Casimir bounds for a Heisenberg magnet on the infinite face-centred cubic lattice

Site i has spin sᵢ and spin vector Sᵢ (ħ = 1), for which its name also stands. Letters name the sites of a cell, subscripts give the cell's coordinates, and H is the sum of h over all translations. Enclose the ground-state energy per cell, e₀, for
  (a) h = a₀₀₀·a₁₀₀ + a₀₀₁·a₀₁₀ + 2a₀₀₀·a₀₁₀ + 2a₀₀₀·a₀₀₁ + 2a₀₁₀·a₁₀₀ + 2a₀₀₁·a₁₀₀, with all spins 5/2
  (b) h = 4a₀₀₀·a₁₀₀ + 4a₀₀₁·a₀₁₀ + a₀₀₀·a₀₁₀ + a₀₀₀·a₀₀₁ + a₀₁₀·a₁₀₀ + a₀₀₁·a₁₀₀, with all spins 3/2

(a) Giving each term its own lowest eigenvalue, e₀ ≥ −175/2. Larger blocks can do better, and the addition of angular momenta solves some of them. Translates of a term count as the same term.

If the spins of two groups of sites add up to p ≥ q, the scalar product of their spin vectors is at least −q(p + 1). Allowing stars (a site with up to four of its neighbours, or all twelve), write h as the sum of the left sides in
  (1/5)a₁₁₁·(a₁₁₀ + a₂₁₀ + a₂₀₁ + a₀₂₁) ≥ −(1/5)·(5/2)·11 = −11/2
  (1/5)a₁₀₁·(a₁₀₀ + a₂₀₀ + a₀₀₂ + a₁₀₂) ≥ −11/2
  (1/5)a₀₁₁·(a₀₁₀ + a₀₀₁ + a₁₀₁ + a₀₁₂) ≥ −11/2
  (2/5)a₀₁₁·(a₁₁₀ + a₀₀₁ + a₁₀₁ + a₀₂₁) ≥ −(2/5)·(5/2)·11 = −11
  (1/2)a₁₁₁·(a₁₁₀ + a₂₁₀ + a₁₂₀ + a₁₀₁ + a₂₀₁ + a₀₁₁ + a₂₁₁ + a₀₂₁ + a₁₂₁ + a₁₀₂ + a₀₁₂ + a₁₁₂) ≥ −(1/2)·(5/2)·31 = −155/4
The shared terms add up: 1/5 + (1/5)·2 + (1/5)·2 + (1/2)·2 = 2 for a₀₀₀·a₀₀₁; 1/5 + (1/5)·2 + 2/5 + (1/2)·2 = 2 for a₀₀₁·a₁₀₀; (1/5)·2 + 1/5 + 2/5 + (1/2)·2 = 2 for a₀₁₀·a₁₀₀; 1/5 + (2/5)·2 + (1/2)·2 = 2 for a₀₀₀·a₀₁₀; (1/2)·2 = 1 for a₀₀₁·a₀₁₀, a₀₀₀·a₁₀₀. So e₀ ≥ −265/4 = −66.25.

Over all pairs of a group with total spin S, Σ Sᵢ·Sⱼ = [S(S+1) − Σ sᵢ(sᵢ+1)]/2. Allowing fully connected groups, write h as the sum of the left sides in
  (1/2)a₁₁₁·(a₁₁₀ + a₂₁₀ + a₁₀₁ + a₀₁₂) ≥ −(1/2)·(5/2)·11 = −55/4
  (1/4)a₁₁₁·(a₁₁₀ + a₂₀₁ + a₀₂₁ + a₁₁₂) ≥ −(1/4)·(5/2)·11 = −55/8
  (1/4)a₁₁₀·(a₁₀₀ + a₂₀₀ + a₀₂₀ + a₁₂₀) ≥ −55/8
  a₀₀₀·a₁₀₀ + a₀₀₀·a₀₁₀ + a₀₀₀·a₀₀₁ + a₁₀₀·a₀₁₀ + a₁₀₀·a₀₀₁ + a₀₁₀·a₀₀₁ ≥ (0 − 4·(35/4))/2 = −35/2
Here 1/2 + (1/4)·2 + 1 = 2 for a₀₀₀·a₀₀₁, a₀₀₀·a₀₁₀; (1/2)·2 + 1 = 2 for a₀₀₁·a₁₀₀; (1/4)·2 + (1/4)·2 + 1 = 2 for a₀₁₀·a₁₀₀. So e₀ ≥ −45. Allowing bipartite blocks (two groups with every bond between them) gains nothing.

For an upper bound, take the state, repeated under the translations (x, y, z) with y + z even, with
  a₀₀₀ᶻ = −5/2, a₀₁₀ᶻ = 5/2
A bond between separate factors of the state gives ⟨Sᵢᶻ⟩⟨Sⱼᶻ⟩. Two cells give e₀ ≤ [(−5/2)·(−5/2) + (−5/2)·(−5/2) + 2·(−5/2)·(5/2) + 2·(−5/2)·(5/2) + 2·(−5/2)·(5/2) + 2·(−5/2)·(5/2) + (5/2)·(5/2) + (5/2)·(5/2) + 2·(5/2)·(−5/2) + 2·(5/2)·(−5/2) + 2·(5/2)·(−5/2) + 2·(5/2)·(−5/2)]/2 = −75/2 = −37.5.

Hence −45 ≤ e₀ ≤ −37.5, a gap of 20% of the trial energy's depth below the spectrum's mean (at 0).

(b) Term by term, e₀ ≥ −45.

Allowing stars, write h as the sum of the left sides in
  (3/2)a₁₁₁·(a₁₂₀ + a₀₁₁ + a₂₁₁ + a₁₀₂) ≥ −(3/2)·(3/2)·7 = −63/4
  (1/2)a₁₁₁·(a₁₁₀ + a₂₁₀ + a₁₂₀ + a₁₀₁ + a₂₀₁ + a₀₁₁ + a₂₁₁ + a₀₂₁ + a₁₂₁ + a₁₀₂ + a₀₁₂ + a₁₁₂) ≥ −(1/2)·(3/2)·19 = −57/4
Here (3/2)·2 + (1/2)·2 = 4 for a₀₀₁·a₀₁₀, a₀₀₀·a₁₀₀; (1/2)·2 = 1 for a₀₀₀·a₀₀₁, a₀₀₁·a₁₀₀, a₀₀₀·a₀₁₀, a₀₁₀·a₁₀₀. So e₀ ≥ −30.

Allowing fully connected groups, write h as the sum of the left sides in
  (3/2)a₁₁₁·(a₁₂₀ + a₀₁₁ + a₂₁₁ + a₁₀₂) ≥ −63/4
  a₀₀₀·a₁₀₀ + a₀₀₀·a₀₁₀ + a₀₀₀·a₀₀₁ + a₁₀₀·a₀₁₀ + a₁₀₀·a₀₀₁ + a₀₁₀·a₀₀₁ ≥ (0 − 4·(15/4))/2 = −15/2
Here (3/2)·2 + 1 = 4 for a₀₀₁·a₀₁₀, a₀₀₀·a₁₀₀. So e₀ ≥ −93/4 = −23.25. Allowing bipartite blocks gains nothing.

For an upper bound, take the state, repeated under the translations (x, y, z) with x + z even, with
  a₁₀₀ᶻ = 3/2, a₁₁₁ᶻ = −3/2
Two cells give e₀ ≤ [4·(−3/2)·(3/2) + 4·(−3/2)·(3/2) + (−3/2)·(−3/2) + (−3/2)·(3/2) + (−3/2)·(3/2) + (−3/2)·(−3/2) + 4·(3/2)·(−3/2) + 4·(3/2)·(−3/2) + (3/2)·(3/2) + (3/2)·(−3/2) + (3/2)·(−3/2) + (3/2)·(3/2)]/2 = −18.

Hence −23.25 ≤ e₀ ≤ −18, a gap of 29% of the trial energy's depth below the spectrum's mean (at 0).